A Schur complement for the Bose–Hubbard model on the complete graph of five sites

The bonds ⟨ij⟩ are 1–2, 1–3, 1–4, 1–5, 2–3, 2–4, 2–5, 3–4, 3–5, 4–5. N bosons have H = −Σ t(bᵢ†bⱼ + bⱼ†bᵢ) + Σ U nᵢ(nᵢ − 1)/2. Enclose the lowest eigenvalue E₀ for
  N = 6; t = 2; U = 3

Bounds, including intermediate ones, are rounded outwards (lower ones down, upper ones up). Percentages come from the rounded numbers as printed.

Use the symmetric wavefunction ψ of the N positions, labelled by the sites' occupations. A hop from a site with n bosons then carries a factor n. No off-diagonal element is positive, so by Perron–Frobenius some ground state is nonnegative and has every symmetry. Up to the site permutations (1 2 3 4 5) and (1 2), the amplitudes (with their weights) are ψ₁ on 60000 (5), ψ₂ on 51000 (120), ψ₃ on 42000 (300), ψ₄ on 41100 (900), ψ₅ on 33000 (200), ψ₆ on 32100 (3600), ψ₇ on 31110 (2400), ψ₈ on 22200 (900), ψ₉ on 22110 (5400), ψ₁₀ on 21111 (1800). The weight w counts the configurations that share an amplitude, times N!/Π nᵢ!. H is symmetric for the squared norm Σ wψ², and ⟨H⟩ = Σ wψ(Hψ)/Σ wψ². On the amplitudes, H acts as
  (Hψ)₁ = 45ψ₁ − 48ψ₂
  (Hψ)₂ = −2ψ₁ + 24ψ₂ − 10ψ₃ − 30ψ₄
  (Hψ)₃ = −4ψ₂ + 21ψ₃ − 12ψ₄ − 8ψ₅ − 24ψ₆
  (Hψ)₄ = −4ψ₂ − 4ψ₃ + 10ψ₄ − 16ψ₆ − 16ψ₇
  (Hψ)₅ = −12ψ₃ + 18ψ₅ − 36ψ₆
  (Hψ)₆ = −2ψ₃ − 4ψ₄ − 2ψ₅ − 2ψ₆ − 8ψ₇ − 6ψ₈ − 12ψ₉
  (Hψ)₇ = −6ψ₄ − 12ψ₆ + 3ψ₇ − 18ψ₉ − 6ψ₁₀
  (Hψ)₈ = −24ψ₆ + 9ψ₈ − 24ψ₉
  (Hψ)₉ = −8ψ₆ − 8ψ₇ − 4ψ₈ − 14ψ₉ − 8ψ₁₀
  (Hψ)₁₀ = −8ψ₇ − 24ψ₉ − 13ψ₁₀

Single out ψ₉, which has the lowest diagonal entry. Call its index a, and write Hₐₖ for the coefficient of ψₖ in (Hψ)ₐ. The block Q of the other amplitudes has no positive off-diagonal element. So for any positive vector u, it exceeds the diagonal matrix of the ratios dₖ = (Qu)ₖ/uₖ by a sum of squares. Eliminating those amplitudes then proves H ≥ E, if E is below every dₖ and Σₖ HₐₖHₖₐ/(dₖ − E) ≤ Hₐₐ − E. With u = (1, …, 1) the ratios are −3, −18, −27, −30, −30, −24, −21, −15, −21, and E = −40.65 passes:
  96/(−24 + 40.65) + 144/(−21 + 40.65) + 96/(−15 + 40.65) + 192/(−21 + 40.65) ≤ 26.6077 ≤ −14 + 40.65 = 26.65.

With u = (3, 4, 5, 6, 6, 7, 8, 8, 11) the ratios are −19, −35, −199/5, −36, −34, −172/7, −81/4, −12, −207/11, and E = −40.01 passes:
  96/(−172/7 + 40.01) + 144/(−81/4 + 40.01) + 96/(−12 + 40.01) + 192/(−207/11 + 40.01) ≤ 25.9931 ≤ −14 + 40.01 = 26.01.

For an upper bound, ψ = (1, 3, 4, 4, 4, 5, 6, 6, 7, 8) has Hψ = (−99, −90, −128, −164, −156, −210, −240, −234, −274, −320) and ⟨H⟩ = (−495 − 32400 − 153600 − 590400 − 124800 − 3780000 − 3456000 − 1263600 − 10357200 − 4608000)/(5 + 1080 + 4800 + 14400 + 3200 + 90000 + 86400 + 32400 + 264600 + 115200) ≤ −39.8090. Second-order perturbation theory, Hₐₐ − Σₖ HₐₖHₖₐ/(Hₖₖ − Hₐₐ), gives −14 − 8 − 144/17 − 96/23 − 192 ≈ −226.645, provably too low.

Hence −40.01 ≤ E₀ ≤ −39.8090, a gap of 0.47% of the trial energy's depth below the best unsymmetrized configuration (at 3). Numerically (uncertified) E₀ ≈ −39.8400, so the lower bound has 85% of the slack.